Building a superpotential for the Tietz potential, one function at a time

In the continuum in three dimensions, H = −½∇² + V(r) in atomic units, with V(r) = −5/(r(1 + r)²). Bound the lowest level E with ℓ = 0 by factorizing H. Errors are relative to the binding energy.

Bounds are rounded outwards (lower ones down, upper ones up); bounds on L may have an extra margin. Errors come from the printed numbers, unless stated otherwise.

For ℓ = 0 and any φ(r), let A = d/dr − 1/r + φ. On reduced radial functions H = ½A†A + L, where L = V + ½(φ′ + 2φ/r − φ²), so E ≥ inf L (Barta), as A†A ≥ 0. If the solution of Au = 0 has a finite norm and energy, it gives the upper bound ⟨L⟩. Maximizing inf L is a convex problem. Of 27 candidate terms, each step adds the one that does best and can be rounded and proved in interval arithmetic, with near ties going to the shorter formula. A few of the others, picked by rank, are compared with it, using unrounded and uncertified optima. The tables give each step's bounds, L at a few radii, and the time to round and prove the lower bound. Errors are measured from the middle of the node count's interval.

1. Alone, 1/(1 + r) leaves an error of 23%. Using e^(−r) instead would make it 1.3 times as large, and using a constant instead would make it 5.5 times as large. With φ = 5.6/(1 + r), L = 5.6/(r(1 + r)) − 5/(r(1 + r)²) − 18.48/(1 + r)² ≥ −6.87, tightest at r ≈ 0.19. Here u = r (1 + r)^(−5.6).
2. Adding a constant removes 98% of the error. That gain would be 97% as large with r/(1 + r²), 93% with e^(−2r) and under 1% with 1/r. With φ = 2/(1 + r) + 3, L = 3/r − 4.5 + 2/(r(1 + r)) − 6/(1 + r) − 5/(r(1 + r)²) − 3/(1 + r)² ≥ −5.626, tightest at r ≈ 0.33. Here u = r (1 + r)⁻² exp(−3r).
3. Adding r e^(−2r) removes 97% of the error. That gain would be 99% as large with e^(−r), 76% with r/(0.25 + r²) and 40% with 1/r. With φ = 1.855/(1 + r) + 3.145 − 0.2071r e^(−2r), L = 3.145/r − 4.9455125 + 1.855/(r(1 + r)) − 5.833975/(1 + r) − 5/(r(1 + r)²) − 2.6480125/(1 + r)² − 0.31065e^(−2r) + 0.8584295r e^(−2r) + 0.3841705r e^(−2r)/(1 + r) − 0.021445205r²e^(−4r) ≥ −5.60364, tightest at r ≈ 0.21 and 0.79.
4. Adding r/(0.25 + r²) removes 86% of the error. That gain would be 87% as large with r e^(−10r). With φ = 1.8566/(1 + r) + 3.1434 − 0.2308r e^(−2r) + 0.00479r/(0.25 + r²), φ′ = −1.8566/(1 + r)² + 0.2308(2r − 1)e^(−2r) − 0.01916(1 + 2r)(2r − 1)/(1 + 4r²)² and L ≥ −5.603034, tightest at r ≈ 0.093, 0.30 and 0.71.

A validated node count gives −5.60293710 < E < −5.60293709.
step | lower | error | upper | error | L(0.04) | L(0.15) | L(0.3) | L(0.54) | L(1) | time
1 | −6.87 | 23% | −5.42 | 3.3% | 1.96 | −6.71 | −6.44 | −4.96 | −3.07 | 7 ms
2 | −5.626 | 0.41% | −5.602868 | 0.0012% | −5.536 | −5.596 | −5.624 | −5.605 | −5.500 | 40 ms
3 | −5.60364 | 0.013% | −5.60293698 | 2.1×10⁻⁶% | −5.59798 | −5.60320 | −5.60333 | −5.60292 | −5.60227 | 70 ms
4 | −5.603034 | 0.0017% | −5.60293698 | 2.1×10⁻⁶% | −5.602901 | −5.603008 | −5.603032 | −5.602952 | −5.60148 | 0.1 s

Refitting without one term multiplies the final unrounded error by 72000 (1/(1 + r)), 3200 (a constant), 59 (r e^(−2r)) and 7.2 (r/(0.25 + r²)).